Exactly solvable pieces for the SU(4) Heisenberg model on a bond-depleted body-centred cubic lattice, J = (1, 1/3)

SU(4) spins, each with four colours, sit on an infinite body-centred cubic lattice with 1/4 of its bonds removed. Its 3D cell has two sites (A, B), and B(0,0,1) is B shifted by (0,0,1) cells. Each cell's six bonds form two symmetry classes:
class 1, J₁ = 1: A–B, A–B(0,0,1), A–B(−1,−1,0), A–B(−1,−1,1) (making sheets)
class 2, J₂ = 1/3: A–A(1,0,0), A–A(0,1,0) (making sheets)
H = Σ J Pᵢⱼ counts each bond once, and Pᵢⱼ swaps two sites' colours. Bound the ground-state energy per site, e.

Decimal bounds are rounded outwards (lower ones down, upper ones up). Gaps and percentages come from the printed numbers.

Let pₖ be the mean of ⟨P⟩ over class k. The classes have 2 and 1 bonds per site, so e = 2p₁ + (1/3)p₂. An operator inequality on a small piece, averaged over its symmetry copies, constrains p₁ and p₂ in any state. Minimizing e under such constraints gives a lower bound. A piece's sites are numbered as listed. The sum C of all swaps within a set equals Σ (column − row) over the boxes of its Young diagram, which has at most four rows, and subsets' diagrams combine by the Littlewood–Richardson rule. Diagrams are given by row lengths, in the order of the C terms.

Single bonds allow −1 ≤ p₁, p₂ ≤ 1, so e ≥ −7/3, with the optimum p = (−1, −1).

Stars.
(a) On the four-arm star {A, B, B(0,0,1), B(−1,−1,0), B(−1,−1,1)}, P₁₂+P₁₃+P₁₄+P₁₅ = C(1…5) − C(2…5) has minimum −3, at [2,1³] [2,1,1] (C = −5, −2), and next −2, for example at [2,2,1] [2,2] (C = −2, 0). Its four bonds of class 1 give 4p₁ ≥ −3, which the last optimum's −4 violates.
(b) On the eight-arm star {A, B, A(1,0,0), A(−1,0,0), A(0,1,0), A(0,−1,0), B(0,0,1), B(−1,−1,0), B(−1,−1,1)}, P₁₂+P₁₃+P₁₄+P₁₅+P₁₆+P₁₇+P₁₈+P₁₉ = C(1…9) − C(2…9) has minimum −3, at [3,3,2,1] [3,3,2] (C = −3, 0), [4,2,2,1] [4,2,2] (C = −1, 2), [4,3,1,1] [4,3,1] (C = 1, 4) and others, and next −2. Its bonds 1–2, 1–7, 1–8, 1–9 (class 1) and 1–3, 1–4, 1–5, 1–6 (class 2) give 4p₁ + 4p₂ ≥ −3, which the last optimum's −8 violates.
By (a) and (b), e = (5/12)(4p₁) + (1/12)(4p₁ + 4p₂) ≥ −5/4 − 1/4 = −3/2, now at p = (−3/4, 0).

Complete multipartite pieces.
(c) On the complete bipartite graph of 2 + 3 sites {A, A(1,1,0), B, A(1,0,0), B(0,0,1)}, P₁₃+P₁₄+P₁₅+P₂₃+P₂₄+P₂₅ = C(1…5) − C(3…5) − C(1,2) has minimum −4, at [2,1³] [2,1] [1,1] (C = −5, 0, −1), and next −3, for example at [2,1³] [1³] [2] (C = −5, −3, 1). Its bonds 1–3, 1–5, 2–3, 2–5 (class 1) and 1–4, 2–4 (class 2) give 4p₁ + 2p₂ ≥ −4, which the last optimum's −3 satisfies.
They gain nothing, as p = (−3/4, 0) still satisfies all 5 inequalities kept for these pieces. The others aren't listed here.

Trial states give upper bounds.
A group of n sites, antisymmetrized in n colours, has P = −1 inside. Between groups of n and m sites with s colours in common, ⟨P⟩ = s/(nm).
Colour {A} with 1 and {B, B(0,0,−1), A(1,1,−1)} with 2,3,4, and repeat by (1,1,0), (1,0,−1) and (1,−1,0). Then p₁ = (2 × (−1) + 4 × 0 + 2 × 1/3)/8 = −1/6 and p₂ = 0, so e ≤ −1/3 < −0.3333.
Colour {A, B, B(0,0,1), A(1,1,0)} with 1,2,3,4, and repeat by (1,2,0), (1,0,0) and (0,1,1). Then p₁ = (4 × (−1) + 4 × 1/4)/8 = −3/8 and p₂ = 1/4, so e ≤ −2/3 < −0.6666.
Random colours have e = 7/12, and the second state gains 5/4 on that.

Each row keeps the pieces above it, except in the last column. Gaps run from the exact fractions above to the −2/3 of the second state, relative to that gain.
pieces added | inequalities kept for these pieces (the strongest for each left side) | e ≥ | gap | e ≥ from these and single bonds
single bonds | 4 | −2.3334 | 133% | −2.3334
stars | 7 | −1.5000 | 67% | −1.5000
complete multipartite pieces | 5 | −1.5000 | 67% | −2.0000
The last column also rests on:
  for complete multipartite pieces, e = (4/3)p₁ + (1/6)(4p₁ + 2p₂) ≥ −4/3 − 2/3 = −2
Of the inequalities kept in all rows together, nine aren't printed above, as no bound in the table needs them.

So −1.5000 ≤ e ≤ −0.6666. The second state leaves slack 3/2 in (a) and 5/2 in (b). Multiplied by 5/12 and 1/12, that is 75% and 25% of the gap of 5/6. With e ≤ −2/3, the inequalities above force −0.750 ≤ p₁ ≤ −0.250; p₂ ≥ −0.500. Separable pairs have p₁ ≥ 0, so there are entangled bonds in class 1.

With unweighted pieces alone, the bound depends on the number of colours as follows:
colours | inequalities that decide | e ≥
2 | 4p₁ ≥ −1 (four-arm star); 4p₁ + 4p₂ ≥ −1 (eight-arm star) | −1/2
3 | 4p₁ ≥ −2 (four-arm star); 4p₁ + 4p₂ ≥ −2 (eight-arm star) | −1
4 | 4p₁ ≥ −3 (four-arm star); 4p₁ + 4p₂ ≥ −3 (eight-arm star) | −3/2
5 | p₁ ≥ −1 (bond); 4p₁ + 4p₂ ≥ −4 (eight-arm star) | −2
6 | p₁ ≥ −1 (bond); 4p₁ + 4p₂ ≥ −5 (eight-arm star) | −25/12
8 | p₁ ≥ −1 (bond); 4p₁ + 4p₂ ≥ −7 (eight-arm star) | −9/4